Weighted clusters for the SU(3) Heisenberg model on a 3/8-depleted simple cubic lattice, J = (1, 1, 1, 1)

SU(3) spins, each with three colours, sit on an infinite simple cubic lattice with 3/8 of its sites removed. Its 3D cell has five sites (A, B, C1, C2, D), and B(1,0,0) is B shifted by (1,0,0) cells. Each cell's eight bonds form four symmetry classes:
class 1, J₁ = 1: A–B, A–B(1,0,0) (making chains)
class 2, J₂ = 1: A–C1, A–C2 (making three-site paths)
class 3, J₃ = 1: C1–D, C2–D (making three-site paths)
class 4, J₄ = 1: B–C1(0,1,0), B–C2(0,0,1) (making three-site paths)
H = Σ J Pᵢⱼ counts each bond once. Pᵢⱼ swaps two sites' colours. Bound the ground-state energy per site, e.

Bounds are rounded outwards (lower ones down, upper ones up). Unless stated otherwise, gaps and percentages come from the printed numbers.

Let p₁, p₂, p₃, p₄ be the means of ⟨P⟩ over each class. Then e = 0.4 p₁ + 0.4 p₂ + 0.4 p₃ + 0.4 p₄. The contents of Young diagrams with at most three rows show 2p₁ + 2p₄ ≥ −2 on a four-arm star (B, A, A(−1,0,0), C1(0,1,0), C2(0,0,1)) and 2p₂ + 2p₃ ≥ −2 on a square (A, D, C1, C2). Multiplying by 0.2 and 0.2 and summing gives e ≥ −0.8000.

Any state bounds e from above. These repeat a unit along the given cell vectors, perhaps with commuting or disjoint gates on top, so that interval arithmetic can evaluate them on the infinite lattice.
optimized unit | repeated by | e ≤
five unentangled spins | (1,0,0) (0,1,0) (0,0,1) | 10⁻⁶
one 10-site cluster | (1,1,−1) (1,0,1) (0,1,0) | −0.5117
one 10-site cluster joined by two 3-site gates | (1,1,−1) (1,0,1) (0,1,0) | −0.5978

For Anderson's cluster bound, spread one cell's total couplings, 2 for p₁, 2 for p₂, 2 for p₃ and 2 for p₄, over the matching terms in a cluster, to make an operator W. Averaged over its symmetry copies, ⟨W⟩ = 5e in the ground state, so e ≥ λ/5 for its lowest eigenvalue λ. The weights can be tuned, and other terms added with weights that cancel over equivalent places, since neither changes that average. These are four of 20 clusters tried with tuned weights, each the best trade-off of bound and simplicity in its size range, except II, picked as a weaker contrast:
I, C1 with its three neighbours and four further sites: C1, A, B(0,−1,0), D, C2, C2(0,−1,1), A(0,−1,0), A(−1,−1,0)
II, A with its four neighbours and three further sites: A, C1, C2, D, B, B(1,0,0), B(0,−1,0), B(0,0,−1)
III, C1 with its three neighbours and six further sites: C1, A, B(0,−1,0), D, C2, C2(0,−1,1), A(0,−1,0), A(−1,−1,0), B, B(1,0,0)
IV, C1 with its three neighbours and seven further sites: C1, A, B(0,−1,0), D, C2, C2(0,−1,1), B(0,0,−1), A(0,−1,0), A(−1,−1,0), B, B(1,0,0)

The table has certified lower bounds on e, with the number of free weights in brackets. The gap is from a row's best bound to the best trial state's energy, relative to 1.1311, that state's depth below the infinite-temperature energy 8/15.
cluster | sites | bonds by class | equal weights | tuned weights | added pair terms | added three-site terms | gap | seconds
I | 8 | 2+2+2+2 | −0.7857 | −0.7815 (3) | −0.7815 (4) | −0.7749 (7) | 16% | 0.6
II | 8 | 2+2+2+2 | −0.9758 | none free | none free | none free | 33% | 0.1
III | 10 | 4+2+2+2 | −0.8308 | −0.7621 (4) | −0.7618 (6) | not run | 14% | 2
IV | 11 | 4+2+2+3 | −0.8391 | −0.7588 (5) | −0.7546 (11) | not run | 14% | 12
On IV, tuned weights close 33% of the gap from −0.8391 and added pair terms 1.7%.

Number the sites of IV from 1 to 11. Each row's terms share its weight evenly.
for | terms | equal weight | mean in a ground state of that W | tuned weight
p₁ | 2–10, 2–11 | 1 | −0.474 | 0.592
p₁ | 3–8, 3–9 | 1 | −0.454 | 1.408
p₂ | 1–2 | 1 | −0.674 | 1.116
p₂ | 2–5 | 1 | −0.169 | 0.884
p₃ | 1–4 | 1 | −0.375 | 1.173
p₃ | 4–5 | 1 | −0.714 | 0.827
p₄ | 1–3 | 2/3 | −0.109 | 1.231
p₄ | 3–6 | 2/3 | −0.923 | 0.704
p₄ | 5–7 | 2/3 | −0.972 | 0.065
Equal weights let p₄ be −0.972 on 5–7 but −0.109 on the equivalent 1–3. Tuning gives these two terms the weights 0.065 and 1.2, and both means become −0.383 in a mixture of the tuned W's lowest states. For the Young diagrams [4,4,3], [5,3,3], [5,4,2], [6,3,2], [7,2,2], W's lowest levels are −3.7939, −3.7936, −3.7458, −3.7434, −3.6727, and no other sector goes below the least of them. With these rounded weights, interval Cholesky factorization proves W ≥ −3.7939, so e ≥ −0.7588.

That optimum still tells apart operators that the lattice makes equivalent. Added terms equalize the sets (a) and (b) in turn, each the best of up to four tried, using two of the six further free weights.
set | added terms | mean just before its turn | weight
(a) | P on 3–4 | 0.201 | 0.11
(a) | P on 4–7 | −0.353 | −0.11
(b) | P on 1–7 | 0.551 | −0.116
(b) | P on 3–5 | 0.609 | 0.116
The nine earlier weights are now 0.528, 1.472, 1.126, 0.874, 1.131, 0.869, 1.124, 0.736, 0.14. With this rounding, W ≥ −3.7755, so e ≥ −0.7551, a gain of 0.0037. With unrounded weights, the two steps bring 87% and 13% of the gain. The table's −0.7546 comes from a separate certificate, with all eleven free weights tuned to seven decimals.

The best lower bound is the table's entry for IV with added pair terms, whose certificate isn't printed. So −0.7546 ≤ e ≤ −0.5978, which is 0.5978 to 0.7546 below the unentangled state's 0. Diagonalizing 10 sites with periods (1,1,−1) (1,0,1) (0,1,0) gives an uncertified −0.7580, which the lower bound rules out for the infinite lattice.
uncertified mean | optimum of cluster IV | best trial state | difference × coefficient in e
p₁ | −0.6601 | −0.1515 | 0.2034
p₂ | −0.2780 | −0.4374 | −0.0638
p₃ | −0.6423 | −0.4791 | 0.0653
p₄ | −0.3058 | −0.4266 | −0.0483
The last column adds up to 0.1566, which differs from cluster IV's gap of 0.1568 owing to rounding.

Retuning cluster I, without added terms, at other values of J₂ gives these bounds, beside its uncertified means:
J₂ | e ≥ | p₁ | p₂ | p₃ | p₄
0.25 | −0.7409 | −0.79 | 0.20 | −0.93 | −0.18
0.5 | −0.7297 | −0.79 | 0.01 | −0.85 | −0.19
0.75 | −0.7427 | −0.80 | −0.27 | −0.67 | −0.19
1.25 | −0.8376 | −0.80 | −0.63 | −0.32 | −0.18
1.5 | −0.9072 | −0.81 | −0.75 | −0.17 | −0.17
2 | −1.0714 | −0.82 | −0.87 | 0.02 | −0.13
Used as a trial state at another J₂, the original ground state has energy e + (0.4 p₂)(J₂ − 1), which can't be below that row's bound. Since e ≤ −0.5978, J₂ = 0.25 gives p₂ ≤ (−0.7409 + 0.5978)/(−0.3) ≤ 0.477.